Size consistency of a 2-RDM bound: the π electrons of the nitrite ion, far from a copy

A. The nitrite ion (NO₂⁻, SMILES O=N[O-], with its heavy atoms numbered from the left). Bond lengths in Å: O1–N, N–O3 1.27. We keep 4 electrons in 3 atom-centred combinations of RHF/cc-pVDZ orbitals, and freeze the other 20. They are 1 = p(O1), 2 = p(N), 3 = p(O3).

B is a copy of A, with orbitals 4, 5 and 6.

H = Σ h_pq E_pq + ½ Σ (pq|rs)(E_pq E_rs − δ_qr E_ps), where E_pq = a_p†a_q + b_p†b_q, and a and b annihilate up and down electrons. Our bounds are for this finite model, defined by these rounded integrals, with h_pq = h_qp, (pq|rs) = (qp|rs) = (rs|pq) and all others zero. All energies are in millihartree.
h11 = −1368, h22 = −1338, h33 = −1368, h44 = −1368, h55 = −1338, h66 = −1368, h12 = −132, h13 = 1, h23 = −132, h45 = −132, h46 = 1, h56 = −132
(11|11) = 777, (11|22) = 373, (11|33) = 236, (22|22) = 752, (22|33) = 373, (33|33) = 777, (44|44) = 777, (44|55) = 373, (44|66) = 236, (55|55) = 752, (55|66) = 373, (66|66) = 777
(12|12) = 6, (23|23) = 6, (45|45) = 6, (56|56) = 6
(11|12) = −8, (11|13) = 7, (11|23) = −6, (22|12) = −12, (22|13) = 1, (22|23) = −12, (33|12) = −6, (33|13) = 7, (33|23) = −8, (44|45) = −8, (44|46) = 7, (44|56) = −6, (55|45) = −12, (55|46) = 1, (55|56) = −12, (66|45) = −6, (66|46) = 7, (66|56) = −8
(12|13) = −1, (13|23) = −1, (45|46) = −1, (46|56) = −1

A and B are so far apart that they don't interact, but we treat them as one system, with one electron removed, so N = 7. Does the error of a lower bound add over the two, and how cheaply can we bound the energy E of the lowest doublet to within 0.7, using no density matrix that covers a whole molecule? The variational 2-RDM (two-electron reduced density matrix) lower bound, or bootstrap, is a semidefinite program. Its unknowns are the one- and two-body moments (expectation values), and it minimizes ⟨H⟩ under conditions that the true state meets. The moments that it finds, the minimizer, need not be those of any state. They can be taken real, and averaged over spin rotations, the changes of orbitals' signs that leave H unchanged and a common phase of A's orbitals. For an open shell, averaging over rotations makes the program smaller but the bound weaker. We start with the sum rules ⟨N⟩ = 7, ⟨E_pq N⟩ = 7⟨E_pq⟩ and ⟨S²⟩ = ¾, and with ⟨O†O⟩ ≥ 0 for every O that removes two electrons (the P condition), adds two (Q) or moves one (G). At each step we try further conditions, going on to larger ones, up to a limit, if none gains much. We shortlist them by their results, and from that list keep the cheapest that meets the target, or else the cheapest that gains at least two thirds as much as the best.

For orbital 1, say, α1 = a1†a1, β1 = b1†b1, α1′ = 1 − α1, n1 = E11, q1 = n1 − 1, S1 is its spin, and s1 projects on single occupation. A configuration lists the number of electrons in each orbital. The upper bound comes from a trial state, here an equal mixture of the two degenerate lowest doublet eigenvectors, at −6759.35. Its main configurations, with their weights rounded down, are 211111 9.9%, 112111 9.9%, 111211 9.9%, 111112 9.9%, 202111 8.4%, 111202 8.4%. Numbers are computed in floating point unless they are called proved. Proved bounds are rounded outwards. Unproved energies and gains can be off by 1 in their last digit, as we round them so that they add up. Working uses the printed numbers, an expectation value given without working uses the unrounded moments, and a 0 may be a small number rounded.

The best way to share the electrons is A with 3 electrons and spin ½, at −3324.685, and B with 4 electrons and spin 0, at −3434.662, or the reverse. On each alone, P, Q and G leave gaps of 2.21 and 0.00, which add up to 2.21. H has no terms that link A and B, so equally good minimizers can differ in the moments that do, and a difference or violation there may cost no energy.

Step 1. P, Q and G give −6840.72, which leaves a gap of 81.37. We show a few of the moments, rounded, in units of 10⁻³. We mostly pick ones that differ a lot from the trial state's, or that a test below depends on.
moment | meaning | trial state | minimizer
q2 | excess electrons in p(N) of A | −114 | −42
s1 | p(O1) of A singly occupied | 624 | 688
s3 | p(O3) of A singly occupied | 624 | 688
S1·S2 | spin correlation of p(O1) of A and p(N) of A | −279 | −300
S1·S3 | spin correlation of p(O1) of A and p(O3) of A | 37 | 1
S4·S6 | spin correlation of p(O1) of B and p(O3) of B | 37 | 1
E21² | a pair from p(O1) of A to p(N) of A | 129 | 84
Against the trial state, the minimizer changes the terms of H that move no electrons by −100.7. Among the others, it saves most on moving a pair from p(O1) of A to p(N) of A (−0.3), then a pair from p(N) of A to p(O3) of A (−0.3), then a pair from p(O1) of B to p(N) of B (−0.3).

From the trial state to the minimizer, A's mean number of electrons goes 3.5000 → 3.5000, its variance 0.2500 → 0.0587 and its squared spin 0.3750 → 0.3217. A's energy changes by −40.685, and B's by −40.685.

At each step we separately build a bound on each molecule's own energy, and may reserve a numbered test for one of them, even if other kinds of test promise more. To find the other numbered tests, we scan thousands of simple inequalities at the minimizer, and pick a few that it breaks, favouring short ones with a large estimated gain. For contrast, we sometimes add one that it meets.

Erdahl's T1 condition is ⟨O†O + OO†⟩ ≥ 0 for any sum O of products of three annihilators. The three-body terms cancel.
(1) This tests the spins and occupations of molecule A with the T1 operators u = a1a2b3, v = a1b2a3 and w = b1a2a3, writing (u,v) for ⟨u†v + vu†⟩.
(u,u) = ⟨α1α2β3 + α1′α2′β3′⟩ = ⟨1 − α1 − α2 − β3 + α1α2 + α1β3 + α2β3⟩ = 1000 − 636 − 479 − 636 + 155 + 408 + 355 = 167
(v,v) = ⟨α1β2α3 + α1′β2′α3′⟩ = ⟨1 − α1 − β2 − α3 + α1β2 + α1α3 + β2α3⟩ = 1000 − 636 − 479 − 636 + 355 + 408 + 355 = 367
(w,w) = ⟨β1α2α3 + β1′α2′α3′⟩ = ⟨1 − β1 − α2 − α3 + β1α2 + β1α3 + α2α3⟩ = 1000 − 636 − 479 − 636 + 355 + 408 + 155 = 167
(u,v) = ⟨−a2†b3†b2a3⟩ = −200
(u,w) = ⟨−a1†b3†b1a3⟩ = 1
(v,w) = ⟨−a1†b2†b1a2⟩ = −200
For O = u + v + w, (O,O) = 167 + 367 + 167 + 2(−200) + 2(1) + 2(−200) = −97, which is impossible. The trial state gives 0.

(2) X = q1 + q2 + q3, the electrons in molecule A less 3, takes integer values, so X² ≥ X.
⟨X⟩ = ⟨q1 + q2 + q3⟩ = 271 + (−42) + 271 = 500
⟨X²⟩ = ⟨3 − s1 − s2 − s3 + 2 q1q2 + 2 q1q3 + 2 q2q3⟩ = 3000 − 688 − 653 − 688 + 2(−210) + 2(89) + 2(−210) = 309
⟨½X(X − 1)⟩ = ½(309) − ½(500) = −95.5, which is impossible. The trial state gives 0.

(3) Let F be the part of H on molecule A.
Diagonalizing it for each number of electrons and spin that can occur there, and rounding down to eighths, shows that F is at least: (0, 0) 0, (1, ½) −1539.75, (2, 0) −2686, (2, 1) −2630, (3, ½) −3324.75, (3, 3/2) −3104, (4, 0) −3434.75, (4, 1) −3239.25, (5, ½) −2967.75, (6, 0) −1938.
With X = n1 + n2 + n3 − 3, it follows that F ≥ L = −3324.75 − 110 X. This is a subsystem constraint.
As plain numbers, the minimizer has ⟨F⟩ = −3420.36 and ⟨X⟩ = 0.5, so ⟨F − L⟩ = −3420.36 + 3324.75 + 110(0.5) = −40.61, which is impossible. The trial state gives 0.08.

T2 is like T1, but for products of a creator followed by two annihilators. Braces limit O to some orbitals. Three sets in braces give the orbitals for each of O's three factors. Doublet or quartet limits O to that spin. The Brillouin conditions are ⟨[H, E_pq]⟩ = 0, which holds in any eigenstate.
A condition's cost is its number of Lagrange multipliers: one for an equation or inequality, and r(r + 1)/2 for each spin block with r rows, which makes 2034 for P, Q and G. Its least eigenvalue is that of its matrix at the current minimizer, in the moments' units, with a row for each distinct product of operators. Its gain is the rise in the bound when we add it and solve again.
We usually include T1 or T2 on one whole molecule, drawn at random. To search for good orbitals for another condition, we estimate the gains of many choices, solve with up to three of the most promising, and list the best. Other candidates may just take the orbitals of a numbered test. In all we solve with 10 conditions, and list 9.
condition | cost | least eigenvalue | gain
(3) alone | 1 | – | 39.24
(2) alone | 1 | – | 48.58
(1) alone | 1 | – | 10.20
Brillouin conditions | 15 | – | 0.00
(2) for every choice of orbitals | 20 | – | 48.58
T1 on {4,5,6} | 37 | −47 | 39.02
quartet T2 on {1,2,3} | 45 | −18 | 4.23
T2 on {4,6}†{5}{4,6} | 46 | −11 | 0.74
quartet T1 | 210 | −33 | 21.20
Nothing comes from the Brillouin conditions, since P, Q and G are the same in any orbitals, so that no rotation of the minimizer can lower its energy. We keep (2) alone, and the gap falls to 32.79.

Step 2.
moment | meaning | trial state | minimizer
s2 | p(N) of A singly occupied | 643 | 686
s4 | p(O1) of B singly occupied | 624 | 666
s5 | p(N) of B singly occupied | 643 | 686
E31 | an electron from p(O1) of A to p(O3) of A | −175 | −196
E65q4 | an electron from p(N) of B to p(O3) of B, times excess electrons in p(O1) of B | 245 | 273

A's mean number of electrons goes 3.5000 → 3.5000, its variance 0.2500 → 0.2500 and its squared spin 0.3750 → 0.3585. A's energy changes by −16.394, and B's by −16.394.

(4) This tests the amplitude for moving an electron from p(N) of B to p(O3) of B with the T1 operators u = a4b4a5, v = a4b4a6 and w = a4a5b6.
(u,u) = ⟨α4β4α5 + α4′β4′α5′⟩ = ⟨1 − α4 − β4 − α5 + α4β4 + α4α5 + β4α5⟩ = 79
(v,v) = ⟨α4β4α6 + α4′β4′α6′⟩ = ⟨1 − α4 − β4 − α6 + α4β4 + α4α6 + β4α6⟩ = 222
(w,w) = ⟨α4α5β6 + α4′α5′β6′⟩ = ⟨1 − α4 − α5 − β6 + α4α5 + α4β6 + α5β6⟩ = 179
(u,v) = ⟨−a6†a5 + a6†a5α4 + a6†a5β4⟩ = 136
(u,w) = ⟨b6†b4 − b6†b4α4 − b6†b4α5⟩ = −7
(v,w) = ⟨−a5†b6†b4a6⟩ = 62
For O = 5u − 3v + w, (O,O) = 25(79) + 9(222) + 179 − 30(136) + 10(−7) − 6(62) = −370, which is impossible. The trial state gives 545. Mixing in 370/915 ≈ 40% of the trial state would repair it, so alone it can close at most that much of the gap.

A triangle inequality says that the probabilities of an occupation pattern on three spin orbitals and of its opposite have a nonnegative sum.
We solve with 15 conditions, and list 9.
condition | cost | least eigenvalue | gain
(4) alone | 1 | – | 1.02
(4) with any coefficients | 6 | −11 | 1.05
(2) for every choice of orbitals | 20 | – | 0.00
doublet T1 on {4,5,6} | 36 | −47 | 11.32
T1 on {1,2,3} | 37 | −47 | 12.11
quartet T1 | 210 | −16 | 3.34
T1 on {1,4,5,6} | 220 | −47 | 12.11
T2 on {4,5,6} | 423 | −46 | 10.09
all triangle inequalities | 440 | −2.8 | 0.76
The last addition has cut the gain of (2) for every choice of orbitals from 48.58 to 0.00. We keep doublet T1 on {4,5,6}, and the gap falls to 21.47.

Step 3. The unit is now 10⁻⁴.
moment | meaning | trial state | minimizer
S1·S3 | spin correlation of p(O1) of A and p(O3) of A | 369 | 169
S1·S4 | spin correlation of p(O1) of A and p(O1) of B | 0 | 102
S4·S5 | spin correlation of p(O1) of B and p(N) of B | −2792 | −3032
E31 | an electron from p(O1) of A to p(O3) of A | −1752 | −2277
E31E23 | electrons from p(O1) of A to p(O3) of A and from p(O3) of A to p(N) of A | −5552 | −6637

A's mean number of electrons goes 3.5000 → 3.5639, its variance 0.2500 → 0.2459 and its squared spin 0.3750 → 0.2889. A's energy changes by −24.56, and B's by +3.09.

(5) X = α4 + α5 + α6 − 1 takes integer values, so X(X − 1) ≥ 0.
⟨½X(X − 1)⟩ = ⟨1 − α4 − α5 − α6 + α4α5 + α4α6 + α5α6⟩ = 10000 − 6368 − 4445 − 6368 + 1385 + 4317 + 1385 = −94, which is impossible. The trial state gives 0.

(6) This tests the amplitude for moving an electron from p(O1) of A to p(N) of A with the T1 operators u = b1a2a3, v = a1b2a3, w = a1b1a3 and x = a1a3b3.
(u,u) = ⟨β1α2α3 + β1′α2′α3′⟩ = ⟨1 − β1 − α2 − α3 + β1α2 + β1α3 + α2α3⟩ = 1854
(v,v) = ⟨α1β2α3 + α1′β2′α3′⟩ = ⟨1 − α1 − β2 − α3 + α1β2 + α1α3 + β2α3⟩ = 3997
(w,w) = ⟨α1β1α3 + α1′β1′α3′⟩ = ⟨1 − α1 − β1 − α3 + α1β1 + α1α3 + β1α3⟩ = 2463
(x,x) = ⟨α1α3β3 + α1′α3′β3′⟩ = ⟨1 − α1 − α3 − β3 + α1α3 + α1β3 + α3β3⟩ = 2463
(u,v) = ⟨−a1†b2†b1a2⟩ = −2030
(u,w) = ⟨a2†a1 − a2†a1β1 − a2†a1α3⟩ = −2053
(u,x) = ⟨a1†b3†b1a2⟩ = −648
(v,w) = ⟨−b2†b1 + b2†b1α1 + b2†b1α3⟩ = 1405
(v,x) = ⟨b3†b2 − b3†b2α1 − b3†b2α3⟩ = −1405
(w,x) = ⟨b3†b1 − b3†b1α1 − b3†b1α3⟩ = 672
For O = 8u + 4v + 3w + 3x, (O,O) = 64(1854) + 16(3997) + 9(2463) + 9(2463) + 64(−2030) + 48(−2053) + 48(−648) + 24(1405) + 24(−1405) + 18(672) = −20530, which is impossible. The trial state gives 505.

(7) The spin of p(N) of B can't pair fully with p(O1) of B and p(O3) of B at once. They have spin j ≤ 1, and its product with a spin ½ is at least −(j + 1)/2. So S5·(S4 + S6) ≥ −s5.
⟨s5 + S4·S5 + S5·S6⟩ = 6566 + (−3032) + (−3032) = 502, so it holds. The trial state gives 851.

We solve with 13 conditions, and list 11.
condition | cost | least eigenvalue | gain
(6) alone | 1 | – | 3.73
(5) alone | 1 | – | 0.79
T1 on {1}{3}{1,2,3} | 11 | −351 | 6.02
Brillouin conditions | 15 | – | 0.00
(5) for every choice of orbitals | 20 | – | 1.88
doublet T1 on {1,2,3} | 36 | −409 | 13.72
T1 on {1,2,3} | 37 | −409 | 14.54
quartet T2 on {1,2,3}†{1,3,5}{2,3,5} | 171 | −194 | 4.35
T1 on {1,4,5,6} | 220 | −94 | 0.79
T2 on {1,2,3}†{1,2}{1,3} | 276 | −386 | 9.38
all triangle inequalities | 440 | −94 | 1.88
The last addition has raised the gain of T1 on {1,2,3} from 12.11 to 14.54. We keep doublet T1 on {1,2,3}, and the gap falls to 7.75.

Step 4.
moment | meaning | trial state | minimizer
q4q5 | excess electrons in p(O1) of B times excess electrons in p(N) of B | −2033 | −2137
S1·S4 | spin correlation of p(O1) of A and p(O1) of B | 0 | 116
S1·S6 | spin correlation of p(O1) of A and p(O3) of B | 0 | 116
S5·S6 | spin correlation of p(N) of B and p(O3) of B | −2792 | −2944
E31 | an electron from p(O1) of A to p(O3) of A | −1752 | −1754
Against the trial state, the minimizer changes the terms of H that move no electrons by −8.6. Among the others, it saves most on moving an electron from p(O1) of A to p(O3) of A (−0.1), then an electron from p(O1) of B to p(O3) of B (−0.1).

A's mean number of electrons goes 3.5000 → 3.5000, its variance 0.2500 → 0.2500 and its squared spin 0.3750 → 0.3284. A's energy changes by −3.876, and B's by −3.876.

(8) Let T = S4 + S5 + S6, the spin of molecule B, and R = S − T. They must couple to spin ½, so T·S = ½(S² + T² − R²) is 0 if T² = 0, and otherwise has these ranges: T² = ¾, −¼ to ¾; T² = 2, −½ to 1; T² = 15/4, −¾ to 5/4. So T² − T·S ≥ 0.
⟨T·R⟩ = ⟨S1·S4 + S2·S4 + S3·S4 + S1·S5 + S2·S5 + S3·S5 + S1·S6 + S2·S6 + S3·S6⟩ = 116 + 3 + 116 + 3 + (−12) + 3 + 116 + 3 + 116 = 464
With T·S = T² + T·R, ⟨T² − T·S⟩ = ⟨−T·R⟩ = −464, which is impossible. The trial state gives 0.

(9) This tests the amplitude for moving an electron from p(O1) of B to p(O3) of B with the T1 operators u = a4a5b6, v = a4b4a5, w = a4b5a6 and x = a4a6b6.
(u,u) = ⟨α4α5β6 + α4′α5′β6′⟩ = ⟨1 − α4 − α5 − β6 + α4α5 + α4β6 + α5β6⟩ = 1607
(v,v) = ⟨α4β4α5 + α4′β4′α5′⟩ = ⟨1 − α4 − β4 − α5 + α4β4 + α4α5 + β4α5⟩ = 808
(w,w) = ⟨α4β5α6 + α4′β5′α6′⟩ = ⟨1 − α4 − β5 − α6 + α4β5 + α4α6 + β5α6⟩ = 3847
(x,x) = ⟨α4α6β6 + α4′α6′β6′⟩ = ⟨1 − α4 − α6 − β6 + α4α6 + α4β6 + α6β6⟩ = 2504
(u,v) = ⟨b6†b4 − b6†b4α4 − b6†b4α5⟩ = −64
(u,w) = ⟨−a5†b6†b5a6⟩ = −1962
(u,x) = ⟨−a6†a5 + a6†a5α4 + a6†a5β6⟩ = 1576
(v,w) = ⟨a6†b5†b4a5⟩ = 1151
(v,x) = ⟨−a6†b6†b4a5⟩ = 216
(w,x) = ⟨b6†b5 − b6†b5α4 − b6†b5α6⟩ = −1192
For O = 9u − 7v + 6w − 2x, (O,O) = 81(1607) + 49(808) + 36(3847) + 4(2504) − 126(−64) + 108(−1962) − 36(1576) − 84(1151) + 28(216) − 24(−1192) = −4329, which is impossible. The trial state gives 5285. So alone it can close at most 4329/9614 ≈ 45% of the gap.

T2′ extends T2 by letting each of its two squares add its own single annihilators, on any of the same orbitals, to O. Three-positivity is ⟨O†O⟩ ≥ 0 for every O with terms of degree one and three, with the three-body moments as new unknowns. Higher moments are chosen to make the least eigenvalue as large as possible, even where kept conditions share them.
We solve with 30 conditions, and list 12. From a long list like this one we also drop some at random, but never the best of all.
condition | cost | least eigenvalue | gain
(8) alone | 1 | – | 1.93
(9) alone | 1 | – | 0.12
T1 on {4,5,6} | 37 | −78 | 0.82
quartet T2 on {1,2,3}†{1,3,5}{2,3,5} | 171 | −119 | 0.56
T1 on {1,4}{2,6}{3,5} | 172 | −78 | 1.93
T1 on {1,5}{2,6}{3,4} | 172 | −78 | 1.93
T1 on {1,2,3,4} | 220 | −78 | 0.82
T2′ on {4,6}†{4,5,6}{4,5,6} | 321 | −115 | 2.92
T2 on {1,2,3} | 423 | −119 | 0.73
all triangle inequalities | 440 | −78 | 1.93
T1 on {1,2,3,4,6} | 875 | −78 | 0.82
three-positivity on {4,5,6} | 1094 | −139 | 3.32
We keep T2′ on {4,6}†{4,5,6}{4,5,6}, and the gap falls to 4.83.

Step 5.
moment | meaning | trial state | minimizer
s3 | p(O3) of A singly occupied | 6235 | 7003
S1·S3 | spin correlation of p(O1) of A and p(O3) of A | 369 | 837
S4·S6 | spin correlation of p(O1) of B and p(O3) of B | 369 | −99
E54 | an electron from p(O1) of B to p(N) of B | 6354 | 6481
E31E23 | electrons from p(O1) of A to p(O3) of A and from p(O3) of A to p(N) of A | −5552 | −4498

A's mean number of electrons goes 3.5000 → 3.3201, its variance 0.2500 → 0.2176 and its squared spin 0.3750 → 0.4414. A's energy changes by +15.364, and B's by −20.195.

(10) This tests the amplitude for moving an electron from p(N) of A to p(O3) of A with the T1 operators u = b1a2a3, v = a1a3b3, w = a2b2a3 and x = a1b2a3.
(u,u) = ⟨β1α2α3 + β1′α2′α3′⟩ = ⟨1 − β1 − α2 − α3 + β1α2 + β1α3 + α2α3⟩ = 1454
(v,v) = ⟨α1α3β3 + α1′α3′β3′⟩ = ⟨1 − α1 − α3 − β3 + α1α3 + α1β3 + α3β3⟩ = 1897
(w,w) = ⟨α2β2α3 + α2′β2′α3′⟩ = ⟨1 − α2 − β2 − α3 + α2β2 + α2α3 + β2α3⟩ = 706
(x,x) = ⟨α1β2α3 + α1′β2′α3′⟩ = ⟨1 − α1 − β2 − α3 + α1β2 + α1α3 + β2α3⟩ = 4138
(u,v) = ⟨a1†b3†b1a2⟩ = −179
(u,w) = ⟨b2†b1 − b2†b1α2 − b2†b1α3⟩ = −18
(u,x) = ⟨−a1†b2†b1a2⟩ = −2126
(v,w) = ⟨−a1†b3†b2a2⟩ = −886
(v,x) = ⟨b3†b2 − b3†b2α1 − b3†b2α3⟩ = −907
(w,x) = ⟨−a2†a1 + a2†a1β2 + a2†a1α3⟩ = 196
For O = 8u + 6v + 6w + 5x, (O,O) = 64(1454) + 36(1897) + 36(706) + 25(4138) + 96(−179) + 96(−18) + 80(−2126) + 72(−886) + 60(−907) + 60(196) = −5230, which is impossible. The trial state gives 2386.

We solve with 9 conditions, and list 8.
condition | cost | least eigenvalue | gain
T1 on {1}{2}{3} | 4 | −114 | 1.34
(10) with any coefficients | 10 | −33 | 0.25
T1 on {3}{1,2}{2,3} | 16 | −114 | 1.34
quartet T1 | 210 | −114 | 1.34
T2 on {1,2,3} | 423 | −174 | 1.12
quartet T2 on {1,2,3}†{1,3,4,5}{2,3,4,5} | 465 | −174 | 0.96
three-positivity on {1,2,3} | 1094 | −184 | 4.30
three-positivity on {4,5,6} | 1094 | −13 | 0.40
The last addition has raised the gain of T2 on {1,2,3} from 0.73 to 1.12. We keep three-positivity on {1,2,3}, and the gap falls to 0.53.

We can ask that a few orbitals have a positive reduced density matrix, with only the electron numbers and spins that the other orbitals can complete. Its higher moments are new unknowns, shared with any other condition on those orbitals.
In place of our additions, the density matrices of {1,2,3} and {4,5,6} would treat each molecule exactly, cost 208 and leave 0.00. Since H conserves A's number of electrons, we could also fix it with further sum rules, and take the least of the bounds for all possible numbers. For those nearest the trial state's, P, Q and G alone then give −5653.63 for 2, −6762.95 for 3, −6762.95 for 4 and −5653.63 for 5.

Our five additions cost 1488, and meet the target. Leaving out each addition in turn would lose 1.76, 1.25, 0.00, 3.90 and 4.30. So doublet T1 on {1,2,3}, the costliest that the target can spare, could now be dropped, which would save 36 and leave a gap of 0.53. For comparison, P, Q and G would leave 7.46 with all of T1 at a cost of 2695, or 52.06 with all of T2′ at a cost of 30201.

For the member of the multiplet with Sz = S, which S₊ annihilates, instead of the average over rotations, P, Q and G alone would cost 5772 and leave an energy gap of 57.94.

For the conditions that we kept, the Lagrange multipliers write H as a constant plus terms with nonnegative expectation values (a sum-of-squares certificate, too long to print). Rounding them and the trial state, checking in exact arithmetic and rounding the result outwards proves −6759.88 ≤ E ≤ −6759.34.
Evaluating the certificate in the trial state shows where the remaining gap is, rounded so as to add up: 0.34 in Q, 0.01 in G, 0.03 in doublet T1 on {4,5,6} and 0.15 in T2′ on {4,6}†{4,5,6}{4,5,6}. The other conditions have under 0.01 each.